The vertical singlet–triplet gap of cyclopentanone, by partitioning

Cyclopentanone, C₅H₈O, has the SMILES O=C1CCCC1, whose order numbers its heavy atoms. The conformer taken has these (x, y, z) in Å and their images under (x, y) → (−x, −y): O1 (0, 0, 2.57), C2 (0, 0, 1.36), C3 (0.11, 1.24, 0.46), C4 (−0.24, 0.74, −0.95), H on C3 (−0.52, 2.05, 0.84), H on C3 (1.15, 1.59, 0.51), H on C4 (0.22, 1.33, −1.74), H on C4 (−1.33, 0.77, −1.10). Ĥ is the Coulomb Hamiltonian of 34 electrons (12 more are frozen) in 18 orbitals: 5a² 6a² 3b² 7a² 4b² 8a² 5b² 9a² 6b² 10a² 7b² 11a² 8b² 12a² 13a² 9b² 10b² of Hartree–Fock (RHF) in cc-pVDZ, and the lowest of the 15 virtual combinations closest to the STO-3G space. Its rounded integrals define a finite-basis problem, not the continuum one. Energies are in mEh, with totals counted from E(RHF) = −268.884 Eh. The Fock levels are 5a −1382 (65% on O1), 6a −1127, 3b −989 (26% on H), 7a −936 (22% on H), 4b −808 (36% on H), 8a −731 (23% on H), 5b −667 (32% on H), 9a −660 (44% on O1), 6b −591, 10a −591, 7b −563 (31% on H), 11a −554 (21% on O1), 8b −506 (26% on H), 12a −489, 13a −479 (45% on H), 9b −472 (48% on O1), 10b −390 (52% on O1) and 11b 244 (59% on C2). Percentages are uncertified weights of orbitals on atoms (all H together) and, below, of vectors in excitations i → a of the RHF determinant (only the largest are listed). The active orbitals are then relaxed to minimize the mean energy of the two states below (CASSCF), and keep their names.

Bound G = E(triplet) − E(singlet) between the lowest states of each spin in these orbitals (labels in C₂), from growing sets of perturbatively selected configurations. Bounds are rounded outwards. Widths are taken from the printed bounds; other table entries, intermediate steps and diagnostics use unrounded values.

As an exception, the bounds on G come from the printed bounds on the two energies. The Ritz bound U is rounded up.

Each set starts from the heaviest configuration in its spin's lowest state, as found by an untimed diagonalization. The kept configurations give a Ritz bound U, with residual r. Replacing Ĥ's block among the others by anything smaller gives a lower bound, as a small Schur complement. Two choices are a flat floor q, and a scaled diagonal U + κ(D − U), with D each configuration's mean energy. The best q and κ are found from that whole block, and proved by Cholesky factorizations. For small r, the scaled bound is usually about U − e₂/κ, where e₂ = Σr²/(D − U) is the second-order correction.

The singlet (90 ¹A states) starts from RHF's occupations. Its largest second-order terms are 11.5 (9b² → 11b²), 5.41 (7b 9b → 11b²) and 3.04 (9b → 11b). With a residual norm of 167.62 and q = 134, the flat bound is 72.83 − √(61.17² + 167.62²) ≈ −105.7.
kept | ms | U | ‖r‖ | q | flat bound | e₂ | κ | scaled bound | state that limits κ
1 | 5 | 11.7 | 168 | 134 | −105.7 | 30.9 | 0.41 | −51.7 | 59% 10b → 11b
3 | 2 | −3.2 | 145 | 134 | −102.0 | 20.5 | 0.43 | −48.8 | 57% 10b → 11b
6 | 3 | −15.5 | 107 | 155 | −73.4 | 9.48 | 0.52 | −34.0 | 47% 10b → 11b
13 | 3 | −20.9 | 78.0 | 188 | −53.8 | 4.12 | 0.61 | −28.1 | 31% 9a 11a → 11b²
24 | 3 | −23.8 | 43.8 | 193 | −34.2 | 1.18 | 0.66 | −25.8 | 22% 9a 13a → 11b²
40 | 4 | −24.95 | 17.7 | 194 | −26.79 | 0.181 | 0.66 | −25.25 | 34% 9a 13a → 11b²
With 24 kept, the scaled bound is 0.66 under the uncertified −25.144, and the flat one 9.1. Plain U − e₂ is no bound: with 1 kept it gives −19.2, above that −25.144.

The triplet (72 ³A states) starts from 10b → 11b. Its largest second-order terms are 26.1 (6b → 11b), 8.95 (6b 9b → 11b²) and 5.43 (7b → 11b). With a residual norm of 144.14 and q = 184, the flat bound is 180.13 − √(3.87² + 144.14²) ≈ 35.9.
kept | ms | U | ‖r‖ | q | flat bound | e₂ | κ | scaled bound | state that limits κ
1 | 2 | 176.3 | 144 | 184 | 35.9 | 52.0 | 0.06 | 46.6 | 76% 9b → 11b
3 | 2 | 147.4 | 118 | 249 | 69.2 | 21.4 | 0.56 | 112.4 | 24% 6b 10b → 11b²
6 | 2 | 136.3 | 95.0 | 251 | 80.5 | 12.3 | 0.57 | 115.2 | 29% 6b 10b → 11b²
11 | 2 | 126.6 | 60.3 | 255 | 100.3 | 3.81 | 0.62 | 120.3 | 16% 9a 12a → 11b²
20 | 2 | 122.46 | 25.5 | 255 | 112.95 | 0.519 | 0.62 | 121.52 | 16% 9a 12a → 11b²
32 | 2 | 121.970 | 8.20 | 780 | 121.859 | 0.0514 | 0.62 | 121.881 | 17% 9a 12a → 11b²
With 20 kept, the scaled bound is 0.39 under the uncertified 121.911, and the flat one 9.0. Plain U − e₂ is no bound: with 1 kept it gives 124.3, above that 121.911. Ignoring the signs outside the kept 20, as Gershgorin's discs do, would cut κ from 0.62 to 0.36.

Factorizations show that no other symmetry of either spin in this space falls below its bound. Row by row, with the better lower bound, G lies in [34.9, 228.0], [115.6, 196.2], [130.7, 170.3], [141.2, 154.7], [145.32, 148.26] and [146.831, 147.220]. The last is [3.995, 4.007] eV, with a width of 0.26% of the uncertified |G| = 147.1 mEh. In this space the singlet is lower, as row 1 is the first to show.

Varying O1–C2 (moving its two sides rigidly), with new orbitals and about 45% kept:
O1–C2 | singlet | energy | triplet | energy | G
1.10 Å | ¹A, 97% RHF's occupations | [−3.91, −3.66] | ³A, 89% 10b → 11b | [176.21, 176.56] | [179.87, 180.47]
1.21 Å | ¹A, 94% RHF's occupations | [−25.25, −24.95] | ³A, 84% 10b → 11b | [121.881, 121.970] | [146.831, 147.220]
1.40 Å | ¹A, 86% RHF's occupations | [17.92, 18.04] | ³A, 83% 10b → 11b | [111.045, 111.082] | [93.005, 93.162]
1.60 Å | ¹A, 67% RHF's occupations | [92.646, 92.728] | ³A, 90% 9b → 11b | [142.871, 142.883] | [50.143, 50.237]
1.90 Å | ¹A, 98% RHF's occupations | [229.89, 230.02] | ³B, 95% 13a → 11b | [293.093, 293.105] | [63.073, 63.215]

So G is lower at 1.60 Å than at any other value shown.